Casimir inequalities for the spin-½ Heisenberg J₁–J₂–J₃ chain

Each site n ∈ ℤ has a spin Sₙ of length ½ (ħ = 1), and

H = Σₙ [2 Sₙ·Sₙ₊₁ + 3 Sₙ·Sₙ₊₂ + Sₙ·Sₙ₊₃].

Bound the ground-state energy per site, e, in exact rationals by adding angular momenta.

Bounds and percentage ranges are rounded outwards (lower ends down, upper ends up), but a fraction's decimal after ≈ is rounded to the nearest. The gap and percentages come from the printed bounds.

Averaged over n, let x = ⟨Sₙ·Sₙ₊₁⟩, y = ⟨Sₙ·Sₙ₊₂⟩ and z = ⟨Sₙ·Sₙ₊₃⟩, so that e = 2x + 3y + z. A block here is two groups of spins, with one coupling inside each and one between them. The pairs in a group of total length A add up to [A(A + 1) − Σs(s + 1)]/2, and groups of lengths A ≥ B have a scalar product in [−B(A + 1), AB]. A block's lowest level is a linear inequality on the means, and a linear program combines these.

Single bonds give x ≥ −3/4, y ≥ −3/4 and z ≥ −3/4, so e ≥ −3/2 − 9/4 − 3/4 = −9/2 = −4.5.

Blocks of three spins:
- (S₁ + S₂ + S₃)² ≥ 3/4 (spin ½ or more) puts its three pairs' sum at or above (3/4 − 3×3/4)/2, so 2x + y ≥ −3/4 (the last optimum had −9/4).
- (S₁ + S₂ + S₄)² ≥ 3/4 (spin ½ or more) puts its three pairs' sum at or above (3/4 − 3×3/4)/2, so x + y + z ≥ −3/4 (was −9/4).
- S₃·(S₁ + S₅) ≥ −½×(1 + 1), so y ≥ −1/2 (was −3/4).
Then e = (1/2)(2x + y) + (x + y + z) + (3/2)y ≥ −3/8 − 3/4 − 3/4 = −15/8 = −1.875. An optimal point is x = −1/8, y = −1/2, z = −1/8. Such blocks of four gain nothing in x, y and z alone.

Blocks of five spins:
- With S₂ + S₃ + S₄ of length ½ or 3/2, (S₁ + S₅)·(S₂ + S₃ + S₄) + S₂·S₃ + S₂·S₄ + S₃·S₄ is at least −1 − 3/4 = −7/4 or −5/2 + 3/4 = −7/4, so 4x + 3y + 2z ≥ −7/4 (was −9/4).
Then e = (1/2)(4x + 3y + 2z) + (3/2)y ≥ −7/8 − 3/4 = −13/8 = −1.625. An optimal point is x = 1/16, y = −1/2, z = −1/4. Such blocks of six gain nothing in x, y and z alone.

Bring in the uncoupled p = ⟨Sₙ·Sₙ₊₄⟩ and q = ⟨Sₙ·Sₙ₊₅⟩, which must cancel in the end:
- With S₁ + S₂ + S₄ + S₅ of length 0, 1 or 2, 4 S₃·(S₁ + S₂ + S₄ + S₅) + S₁·S₂ + S₁·S₄ + S₁·S₅ + S₂·S₄ + S₂·S₅ + S₄·S₅ is at least 0 − 3/2 = −3/2, −4 − 1/2 = −9/2 or −6 + 3/2 = −9/2, so 10x + 9y + 2z + p ≥ −9/2.
- With S₁ + S₂ + S₄ + S₅ + S₆ of length ½, 3/2 or 5/2, 3 S₃·(S₁ + S₂ + S₄ + S₅ + S₆) + S₁·S₂ + S₁·S₄ + S₁·S₅ + S₁·S₆ + S₂·S₄ + S₂·S₅ + S₂·S₆ + S₄·S₅ + S₄·S₆ + S₅·S₆ is at least −9/4 − 3/2 = −15/4, −15/4 + 0 = −15/4 or −21/4 + 5/2 = −11/4, so 9x + 8y + 5z + 2p + q ≥ −15/4.
- With S₁ + S₂ of length 0 or 1, −2 S₆·(S₁ + S₂) + S₁·S₂ is at least 0 − 3/4 = −3/4 or −1 + 1/4 = −3/4, so x − 2p − 2q ≥ −3/4.
- S₁·S₅ ≤ ½×½, so p ≤ 1/4.
Then e = (1/62)(10x + 9y + 2z + p) + (6/31)(9x + 8y + 5z + 2p + q) + (3/31)(x − 2p − 2q) + (81/62)y − (13/62)p ≥ −9/124 − 45/62 − 9/124 − 81/124 − 13/248 = −391/248 ≈ −1.5766. An optimal point is x = −1/62, y = −1/2, z = −11/248, p = 1/4, q = 29/248.

All two-group blocks of up to six among seven consecutive spins, with 6 unknowns, stay at −391/248. The uncoupled p and q were picked with hindsight, by trying subsets of the means in this program's certificate.

From above, take products of blocks in which two groups at full length are coupled to their least total spin. The projection theorem gives the moments, and a bond between blocks has their product. Periods of 1, 2, 3, 4 and 6 sites were searched.
- Single spins, repeated every four sites: point S₁, S₄ up and S₂, S₃ down. Then x = (−2×1/4 + 2×1/4)/4 = 0, y = −1/4 and z = (2×1/4 − 2×1/4)/4 = 0, so e ≤ −3/4 = −0.75.
- Pairs, repeated every four sites: couple S₁ with S₃ to a singlet, so that ⟨S₁·S₃⟩ = −3/4; likewise S₂ with S₄. Then x = 0, y = (−2×3/4 + 2×0)/4 = −3/8 and z = 0, so e ≤ −9/8 = −1.125.
- Up to four spins: nothing lower was found.

Numerically, weighted clusters of 13 spins certify e ≥ −1.386 (9 s), and a matrix-product state of bond dimension 32 certifies e ≤ −1.343 (1 s). The gap between the rational bounds −391/248 and −9/8 is 0.452, about 34% of |e| ≈ 1.343. By the numerical bounds, the rational lower bound's own error is 42 to 52% of that gap.

The matrix-product state has x = −0.014, y = −0.434, z = −0.013, p = 0.176 and q = 0.021 (uncertified). Its excess over −391/248 is the sum of each inequality's slack times its multiplier:

inequality | slack | multiplier | product
10x + 9y + 2z + p ≥ −9/2 | 0.604 | 1/62 | 0.010
9x + 8y + 5z + 2p + q ≥ −15/4 | 0.460 | 6/31 | 0.089
x − 2p − 2q ≥ −3/4 | 0.342 | 3/31 | 0.033
y ≥ −1/2 | 0.066 | 81/62 | 0.086
p ≤ 1/4 | 0.074 | 13/62 | 0.016

These products, from the rounded means, add up to 0.234.

With coupling J on the z bonds, e = 2x + 3y + Jz. Keep to coupled pairs. Other blocks then matter too:
- With S₃ + S₄ of length 0 or 1, (S₃ + S₄)·(S₁ + S₂ + S₅ + S₆) + 3 S₃·S₄ is at least 0 − 9/4 = −9/4 or −3 + 3/4 = −9/4, so 5x + 4y + 2z ≥ −9/4.
- S₄·(S₁ + S₂ + S₆) ≥ −½×(3/2 + 1), so 2y + z ≥ −5/4.
- S₄·(S₁ + S₂ + S₆ + S₇) ≥ −½×(2 + 1), so y + z ≥ −3/4.
- S₄·(S₁ + S₇) ≥ −½×(1 + 1), so z ≥ −1/2.

J | optimal x, y, z | e ≥
0 to 4/5 | −1/8, −1/2, 3/16 | −7/4 + (3/16)J
4/5 to 1 | 0, −1/2, −1/8 | −3/2 − (1/8)J
1 to 5/2 | 1/16, −1/2, −1/4 | −11/8 − (1/4)J
5/2 to 12 | 0, −1/4, −1/2 | −3/4 − (1/2)J